Is there a gap in a qubit chain with the moves 0001 ↔ 0100 ↔ 1000 and 0111 ↔ 1110?

Each site of an infinite chain has the states |0⟩, |1⟩, and H = Σhᵢ, where hᵢ acts on 4 consecutive sites as P₁ + P₂ + P₃, with orthogonal projectors on
P₁: 2|0001⟩ − |0100⟩ + |1000⟩
P₂: |0111⟩ − 2|1110⟩
P₃: |1001⟩
Bound Δ, the infimum of the positive spectrum over all finite defects and domain walls between zero-energy states.

Lower bounds on the levels εₘ are rounded down.

The moves conserve the count N(1). Up to period 3, the repeating patterns on which no term acts are 0, 1, 01 and 011.

On 5 sites, h₁+h₂ splits the strings on which it acts into connected classes:
00001 00010 00100 01000 10000: [[4,0,−2,2,0], [0,4,0,−2,2], [−2,0,1,−1,0], [2,−2,−1,2,−1], [0,2,0,−1,1]]/6, eigenvalues 0 (×3), 5/6, 7/6
00011 01001 10001 10100 11000: [[4,−2,2,0,0], [−2,7,−1,0,0], [2,−1,5,−2,2], [0,0,−2,1,−1], [0,0,2,−1,1]]/6, characteristic polynomial x²(x − 1)(18x² − 36x + 13), eigenvalues 0 (×2), (6 − √10)/6, 1, (6 + √10)/6
00111 01110 11100: [[1,−2,0], [−2,5,−2], [0,−2,4]]/5, eigenvalues 0, 3/5, 7/5
01111 11101 (and 1 more with this spectrum): [[1,−2], [−2,4]]/5, eigenvalues 0, 1
10010 (and 2 more with this spectrum): 1

On 7 sites, h₁+h₂+h₃+h₄ has these lowest classes:
0000001 0000010 0000100 0001000 0010000 0100000 1000000: [[4,0,−2,2,0,0,0], [0,4,0,−2,2,0,0], [−2,0,5,−1,−2,2,0], [2,−2,−1,6,−1,−2,2], [0,2,−2,−1,2,−1,0], [0,0,2,−2,−1,2,−1], [0,0,0,2,0,−1,1]]/6, characteristic polynomial x³(12x² − 22x + 9)(36x² − 78x + 31), eigenvalues 0 (×3), (13 − 3√5)/12, (11 − √13)/12, (11 + √13)/12, (13 + 3√5)/12
the 21 strings connected to 0000011: eigenvalues 0 (×5), 0.0170, 0.346, 0.425, 0.463, …
the 26 strings connected to 0000111: eigenvalues 0 (×3), 0.00309, 0.238, 0.293, 0.310, …
the 15 strings connected to 0001111: eigenvalues 0.262, 0.325, 0.440, 0.526, …
0010111 0011110 0111010 1110010: [[1,−2,0,0], [−2,5,−2,0], [0,−2,5,−2], [0,0,−2,9]]/5, characteristic polynomial 125x⁴ − 500x³ + 610x² − 220x + 1, eigenvalues 0.00460, 0.641, 1.36, 2.00
0011111 0111011 1110011: [[1,−2,0], [−2,5,−2], [0,−2,9]]/5, characteristic polynomial (x − 1)(25x² − 50x + 1), eigenvalues (5 − 2√6)/5, 1, (5 + 2√6)/5
1100111 1101110 1111100: [[6,−2,0], [−2,5,−2], [0,−2,4]]/5, eigenvalues 2/5, 1, 8/5

Lower bounds. Let εₘ be the least nonzero level of m consecutive terms with open ends. Terms more than 3 apart commute, so their products are ≥ 0, and ‖h‖ ≤ 1. Squaring the block and adding its translates, as Knabe did, then gives Δ ≥ (mεₘ − 3²)/(m − 3), which no length below makes positive. A semidefinite program also looks for a γ for which H² − γH splits into positive m-term pieces and positive distant products, so Δ ≥ γ.
m | largest matrix | εₘ ≥ | in the class of | unknowns in the program | γ | seconds
4 | 26 | 0.00309 | 0000111 | 110 | fails (≈ −0.89) | 0.08
5 | 53 | 0.000847 | 00001111 | – | not run | 0.04
6 | 110 | 0.000742 | 000001111 | – | not run | 0.08
7 | 210 | 0.000749 | 0000001111 | – | not run | 0.2

Upper bounds. H maps a finite defect in such patterns only to other shapes and positions of it, and any positive level among these is at least Δ (z is the Bloch phase per step, tried at ±1). A search of hundreds of defects for low levels gave these examples:
- …111 0 111… only hops, in steps of 3. On it 5H = 5 − 2z − 2z⁻¹. At z = 1 this is 1/5.
- …000 1 000… only hops, in steps of 1. On it 6H = 6 − z − z⁻¹ − 2z² − 2z⁻² + 2z³ + 2z⁻³. Its rank is 0 at z = −1 but 1 at z = 1. So a band rises continuously from zero, as about 4.2 times the squared change in wave number.

Hence Δ = 0, and no block of any length could give a positive bound.